How much charge puts AlHe¹⁴⁺'s 2pπ level at −200/9?

An electron in ℝ³ has H = −½Δ − λ(13/r_A + 2/r_B) in atomic units, with A and B fixed 0.6 apart. 2pπ is the lowest level with axial angular momentum 1. We enclose the coupling λ at which its energy is −200/9.

Bounds are rounded outwards (lower ones down, upper ones up), and the denominator ⟨P·WP⟩ is rounded down. Gaps come from the printed bounds.

Put ξ = (r_A+r_B)/0.6, η = (r_B−r_A)/0.6 and ψ = (x+iy)e^(−2ξ)P(ξ,η), with AB along z. Times 2r_Ar_B, the equation becomes LP = λWP, with W = 9ξ + 6.6η ≥ 2.4 and
LP = −(ξ²−1)(P_ξξ − 4P_ξ) − 4ξ(P_ξ − 2P) − (1−η²)(P_ηη − 4P) + 4ηP_η.
L is symmetric for the weight [(ξ²−1)(1−η²)]e^(−4ξ), under which ξ and η are independent, with ⟨ξ⟩ = 31/20, ⟨ξ²⟩ = 51/20, ⟨η²⟩ = 1/5, ⟨η⁴⟩ = 3/35, ⟨η⁶⟩ = 1/21, ⟨η⁸⟩ = 1/33, ⟨η¹⁰⟩ = 3/143 and ⟨η¹²⟩ = 1/65.

λ is the lowest eigenvalue of this problem, and Temple's bound needs a floor ρ under the second. The values of 1/λ are the eigenvalues of the attraction relative to −½Δ + 200/9. For one charge Z they are (3/20)Z times 1/2 (once), 1/3, 1/4, …, from hydrogen's levels at m = 1. By Weyl's inequality, the sum's second is at most A's second plus B's first. So 1/λ₂ ≤ (39/20)(1/3) + (3/10)(1/2), and ρ = 5/4 will do. Adding the two top ones already gives λ ≥ 8/9.

L acts as
L(1) = 4 + 8ξ − 4η²,
L(η) = 8η + 8ξη − 4η³,
L(η²) = −2 + 14η² + 8ξη² − 4η⁴,
L(η³) = −6η + 22η³ + 8ξη³ − 4η⁵,
L(η⁴) = −12η² + 32η⁴ + 8ξη⁴ − 4η⁶,
so P = 6 + 10η + 9η² + 6η³ + 2η⁴ has LP = 6 + 48ξ + 44η + 80ξη + 78η² + 72ξη² + 92η³ + 48ξη³ + 28η⁴ + 16ξη⁴ − 24η⁵ − 8η⁶ and WP = 54ξ + 39.6η + 90ξη + 66η² + 81ξη² + 59.4η³ + 54ξη³ + 39.6η⁴ + 18ξη⁴ + 13.2η⁵.
Then ⟨P·LP⟩/⟨P·WP⟩ ≈ 1677.702/1753.349, the mean, is between 0.95685 and 0.95686, so λ ≤ 0.95686. The residual f = LP − 0.96WP is
6 − 3.84ξ + 5.984η − 6.4ξη + 14.64η² − 5.76ξη² + 34.976η³ − 3.84ξη³ − 10.016η⁴ − 1.28ξη⁴ − 36.672η⁵ − 8η⁶.
Averaged over η, f² is about 91.829 − 120.47ξ + 41.138ξ², and its exact coefficients give ⟨f²⟩ ≤ 10.1. The variance is at most ⟨f²/W⟩/⟨P·WP⟩, and W ≥ 2.4 puts that under 10.1/(2.4×1753.349) ≤ 0.00241. Temple's bound, mean − variance/(ρ − mean), is λ ≥ 0.95685 − 0.00241/(5/4 − 0.95686) ≥ 0.9486.

Goerisch's device recovers what W ≥ 2.4 wastes: for any polynomial w, ⟨f²/W⟩ ≤ 2⟨fw⟩ − ⟨Ww²⟩ + ⟨(f−Ww)²⟩/2.4. From 4.21 at w = 0, the best w of degrees (0,1) in ξ and η gives 3.85 (λ ≥ 0.94935), (1,2) gives 1.45 (λ ≥ 0.95402), (1,4) gives 0.841 (λ ≥ 0.95521), (2,6) gives 0.564 (λ ≥ 0.95575) and (4,8) gives 0.546 (λ ≥ 0.95578).

At w = 0, dropping any term but the 6 from 6 + 10η + 9η² + 6η³ + 2η⁴ leaves only λ ≤ 1.06 without 10η, [0.147, 0.996] without 9η², [0.773, 0.966] without 6η³ and [0.923, 0.959] without 2η⁴.

Lehmann's method maximizes Temple's bound over all P of given degrees in ξ and η, still with ρ = 5/4. The small w has the same degrees as P, and the large w, which the gap refers to, one more in ξ and two more in η. Each row raises whichever degree turns out to help more.
degrees | λ ≥ (small w) | λ ≥ (large w) | λ ≤ | gap/λ | time
(0,0) | none | 0.558 | 1.119 | 59% | 1 ms
(0,1) | 0.694 | 0.909 | 0.992 | 8.7% | 2 ms
(0,2) | 0.912 | 0.945 | 0.962 | 1.8% | 3 ms
(0,3) | 0.9458 | 0.9540 | 0.9571 | 0.32% | 4 ms
(0,4) | 0.95186 | 0.95575 | 0.95675 | 0.10% | 6 ms
(1,4) | 0.95579 | 0.95623 | 0.95644 | 0.022% | 20 ms
(1,5) | 0.956216 | 0.956371 | 0.956419 | 0.0050% | 20 ms
(2,5) | 0.956374 | 0.956401 | 0.956413 | 0.0013% | 60 ms
(2,6) | 0.9563971 | 0.9564083 | 0.9564119 | 0.00038% | 80 ms

By scaling, charges 13 and 2 at the distance 0.6λ have the energy (−200/9)/λ². By the virial theorem, distance times energy falls as they part, so AlHe¹⁴⁺ at 0.6 has 2pπ below (−200/9)/0.956412 ≤ −23.23.